A Schur complement for Rydberg atoms with blockade on a tree of five sites

The bonds ⟨ij⟩ are 1–2, 2–3, 2–4, 4–5. Each atom is 0 or 1 (excited, at energy δ), and bonded atoms are never both excited. Each allowed flip has amplitude −g. Enclose the lowest eigenvalue E₀ for
  (a) g = 1 on sites 4, 5 and 2 elsewhere; δ = −6 on site 2 and −1 elsewhere
  (b) g = 1 on sites 2, 5 and 3 elsewhere; δ = 2 on sites 1, 3 and 1 elsewhere

Bounds, including intermediate ones, are rounded outwards (lower ones down, upper ones up). Percentages come from the rounded numbers as printed.

(a) No off-diagonal element is positive, so by Perron–Frobenius some ground state is nonnegative and has every symmetry. Up to the site permutation (1 3), the amplitudes (with their weights) are ψ₁ on 00000 (1), ψ₂ on 10000 (2), ψ₃ on 01000 (1), ψ₄ on 00010 (1), ψ₅ on 00001 (1), ψ₆ on 10100 (1), ψ₇ on 10010 (2), ψ₈ on 10001 (2), ψ₉ on 01001 (1), ψ₁₀ on 10110 (1), ψ₁₁ on 10101 (1). The weight w counts the configurations that share an amplitude. H is symmetric for the squared norm Σ wψ², and ⟨H⟩ = Σ wψ(Hψ)/Σ wψ². On the amplitudes, H acts as
  (Hψ)₁ = −4ψ₂ − 2ψ₃ − ψ₄ − ψ₅
  (Hψ)₂ = −2ψ₁ − ψ₂ − 2ψ₆ − ψ₇ − ψ₈
  (Hψ)₃ = −2ψ₁ − 6ψ₃ − ψ₉
  (Hψ)₄ = −ψ₁ − ψ₄ − 4ψ₇
  (Hψ)₅ = −ψ₁ − ψ₅ − 4ψ₈ − 2ψ₉
  (Hψ)₆ = −4ψ₂ − 2ψ₆ − ψ₁₀ − ψ₁₁
  (Hψ)₇ = −ψ₂ − 2ψ₄ − 2ψ₇ − 2ψ₁₀
  (Hψ)₈ = −ψ₂ − 2ψ₅ − 2ψ₈ − 2ψ₁₁
  (Hψ)₉ = −ψ₃ − 2ψ₅ − 7ψ₉
  (Hψ)₁₀ = −ψ₆ − 4ψ₇ − 3ψ₁₀
  (Hψ)₁₁ = −ψ₆ − 4ψ₈ − 3ψ₁₁

Single out ψ₉, which has the lowest diagonal entry. Call its index a, and write Hₐₖ for the coefficient of ψₖ in (Hψ)ₐ. The block Q of the other amplitudes has no positive off-diagonal element. So for any positive vector u, it exceeds the diagonal matrix of the ratios dₖ = (Qu)ₖ/uₖ by a sum of squares. Eliminating those amplitudes then proves H ≥ E, if E is below every dₖ and Σₖ HₐₖHₖₐ/(dₖ − E) ≤ Hₐₐ − E. With u = (1, …, 1) the ratios are −8, −7, −8, −6, −6, −8, −7, −7, −8, −8, and E = −9.16 passes:
  1/(−8 + 9.16) + 4/(−6 + 9.16) ≤ 2.1279 ≤ −7 + 9.16 = 2.16.

With u = (12, 7, 25, 4, 17, 7, 4, 9, 5, 8) the ratios are −33/4, −58/7, −174/25, −8, −65/17, −55/7, −33/4, −25/3, −38/5, −67/8, and E = −8.51 passes:
  1/(−174/25 + 8.51) + 4/(−65/17 + 8.51) ≤ 1.4987 ≤ −7 + 8.51 = 1.51.

For an upper bound, ψ = (8, 4, 18, 2, 12, 4, 2, 6, 28, 2, 5) has Hψ = (−66, −36, −152, −18, −100, −31, −16, −50, −238, −18, −43) and ⟨H⟩ = (−528 − 288 − 2736 − 36 − 1200 − 124 − 64 − 600 − 6664 − 36 − 215)/(64 + 32 + 324 + 4 + 144 + 16 + 8 + 72 + 784 + 4 + 25) ≤ −8.4570. Second-order perturbation theory, Hₐₐ − Σₖ HₐₖHₖₐ/(Hₖₖ − Hₐₐ), gives −7 − 1 − 2/3 ≈ −8.667, provably too low.

Hence −8.51 ≤ E₀ ≤ −8.4570, a gap of 3.6% of the trial energy's depth below the best unsymmetrized configuration (at −7). Numerically (uncertified) E₀ ≈ −8.4592, so the lower bound has 96% of the slack.

(b) Now
  (Hψ)₁ = −6ψ₂ − ψ₃ − 3ψ₄ − ψ₅
  (Hψ)₂ = −3ψ₁ + 2ψ₂ − 3ψ₆ − 3ψ₇ − ψ₈
  (Hψ)₃ = −ψ₁ + ψ₃ − ψ₉
  (Hψ)₄ = −3ψ₁ + ψ₄ − 6ψ₇
  (Hψ)₅ = −ψ₁ + ψ₅ − 6ψ₈ − ψ₉
  (Hψ)₆ = −6ψ₂ + 4ψ₆ − 3ψ₁₀ − ψ₁₁
  (Hψ)₇ = −3ψ₂ − 3ψ₄ + 3ψ₇ − 3ψ₁₀
  (Hψ)₈ = −ψ₂ − 3ψ₅ + 3ψ₈ − 3ψ₁₁
  (Hψ)₉ = −ψ₃ − ψ₅ + 2ψ₉
  (Hψ)₁₀ = −3ψ₆ − 6ψ₇ + 5ψ₁₀
  (Hψ)₁₁ = −ψ₆ − 6ψ₈ + 5ψ₁₁

Single out ψ₁. With u = (1, …, 1) the ratios are −5, 0, −5, −6, −6, −6, −4, 0, −4, −2, and E = −8.47 passes:
  18/(−5 + 8.47) + 1/(0 + 8.47) + 9/(−5 + 8.47) + 1/(−6 + 8.47) ≤ 8.3040 ≤ 8.47.

With u = (8, 2, 9, 4, 6, 7, 3, 1, 5, 2) the ratios are −13/4, 1/2, −11/3, −15/4, −41/6, −45/7, −17/3, −4, −7, −7, and E = −7.32 passes:
  18/(−13/4 + 7.32) + 1/(1/2 + 7.32) + 9/(−11/3 + 7.32) + 1/(−15/4 + 7.32) ≤ 7.2941 ≤ 7.32.

For an upper bound, ψ = (14, 10, 2, 11, 4, 7, 8, 3, 1, 6, 2) has Hψ = (−99, −70, −13, −79, −29, −52, −57, −19, −4, −39, −15) and ⟨H⟩ = (−1386 − 1400 − 26 − 869 − 116 − 364 − 912 − 114 − 4 − 234 − 30)/(196 + 200 + 4 + 121 + 16 + 49 + 128 + 18 + 1 + 36 + 4) = −5455/773 ≤ −7.0569. Second-order perturbation theory gives −9 − 1 − 9 − 1 = −20, provably too low.

Hence −7.32 ≤ E₀ ≤ −7.0569, a gap of 3.7% of the trial energy's depth below the best unsymmetrized configuration (at 0). Numerically E₀ ≈ −7.0620, so the lower bound has 98% of the slack.